Charge transfer with four strictly correlated electrons on 7 sites of a square lattice

A finite lattice model has four electrons, at most one per site. The sites are A (0,0), B (0,1), C (1,1), D (3,0), E (4,0), F (3,1), G (3,2):

  A     D E
  B C   F
        G

The gate-screened pair energy 120(1/r − 1/√(r² + 16)) is rounded to w = 91, 57, 33, 27, 16, 14, 11, 9, 8 at squared distances r² = 1, 2, 4, 5, 9, 10, 13, 16, 17. For 0 ≤ x ≤ 0.7 the mean occupations are ρ = A 0.7, B 0.2 + x, C 0.8 − x, D 0.3, E 0.3 + x, F 0.7, G 1 − x. A plan is a mixture of configurations (lists of occupied sites) with these means, and V(x) is the least mean repulsion of any plan.

The pair energies are
   B  C  D  E  F  G
A 91 57 16  9 14 11
B    91 14  8 16 14
C       27 14 33 27
D          91 91 33
E             57 27
F                91

Lower bounds. For a potential u on the sites, let c be the least of repulsion minus summed u over the 35 configurations. Averaging over a plan gives V(x) ≥ c + Σ u_i ρ_i(x), a line of slope u_B + u_E − u_C − u_G. Each u below is optimal at the stated x, and a configuration that attains c is in brackets.
1. At x = 0, u = (0, 6, 42, 42, 16, 104, 65) has c = 171 − 149 = 22 (ACDG) and Σuρ = 190 − 85x, so V ≥ 212 − 85x.
2. At x = 0.7, u = (0, 19, 8, 31, 8, 57, 18) has c = 179 − 68 = 111 (ABDG) and Σuρ = 79.8 + x, so V ≥ 190.8 + x.
3. Lines 1 and 2 cross at x ≈ 0.25, where u = (24, 28, 24, 26, 0, 88, 49) has c = 237 − 189 = 48 (ABFG) and Σuρ = 160 − 45x, so V ≥ 208 − 45x.
4. Lines 2 and 3 cross at x ≈ 0.37, where u = (24, 28, 20, 26, 0, 84, 45) has c = 179 − 123 = 56 (ABDG) and Σuρ = 150 − 37x, so V ≥ 206 − 37x.

Upper bounds. At both ends, and wherever the highest line changes, a plan attains it:
x = 0: 0.4 ACFG + 0.3 ACDG + 0.2 BEFG + 0.1 CEFG costs 0.4·233 + 0.3·171 + 0.2·213 + 0.1·249 = 212.
Lines 1 and 3, x = 4/40 = 0.1: 0.3 ACDG + 0.3 ACFG + 0.3 BEFG + 0.1 ACEF costs 0.3·171 + 0.3·233 + 0.3·213 + 0.1·184 = 203.5.
Lines 3 and 4, x = 2/8 = 0.25: 0.3 ACDG + 0.3 BEFG + 0.25 ACEF + 0.15 ABFG costs 0.3·171 + 0.3·213 + 0.25·184 + 0.15·237 = 196.75.
Lines 4 and 2, x = 15.2/38 = 0.4: 0.4 ACEF + 0.3 ABDG + 0.3 BEFG costs 0.4·184 + 0.3·179 + 0.3·213 = 191.2.
x = 0.7: 0.6 ABEF + 0.3 BDEG + 0.1 ACEF costs 0.6·195 + 0.3·187 + 0.1·184 = 191.5.
Mixing neighbouring plans attains it in between, so V is exact throughout. Its greatest sag below its end-to-end chord is 9.09, and relative to that the largest gap was 64% with 2 lines and 11% with 3.

At a kink two potentials are optimal, so their difference stops a combination of counts n from fluctuating:
x | slope | in every optimal plan
0.1 | −85 → −45 | 20n(A) + 19n(B) − n(C) = 19, and also n(AB) = 1
0.25 | −45 → −37 | n(CFG) = 2
0.4 | −37 → 1 | 35n(E) + 32n(D) + 18n(B) + 15n(C) + 3n(A) = 53, and also n(DE) = 1
For any bias b between −85 and −45, V(x) − bx is least at x = 0.1.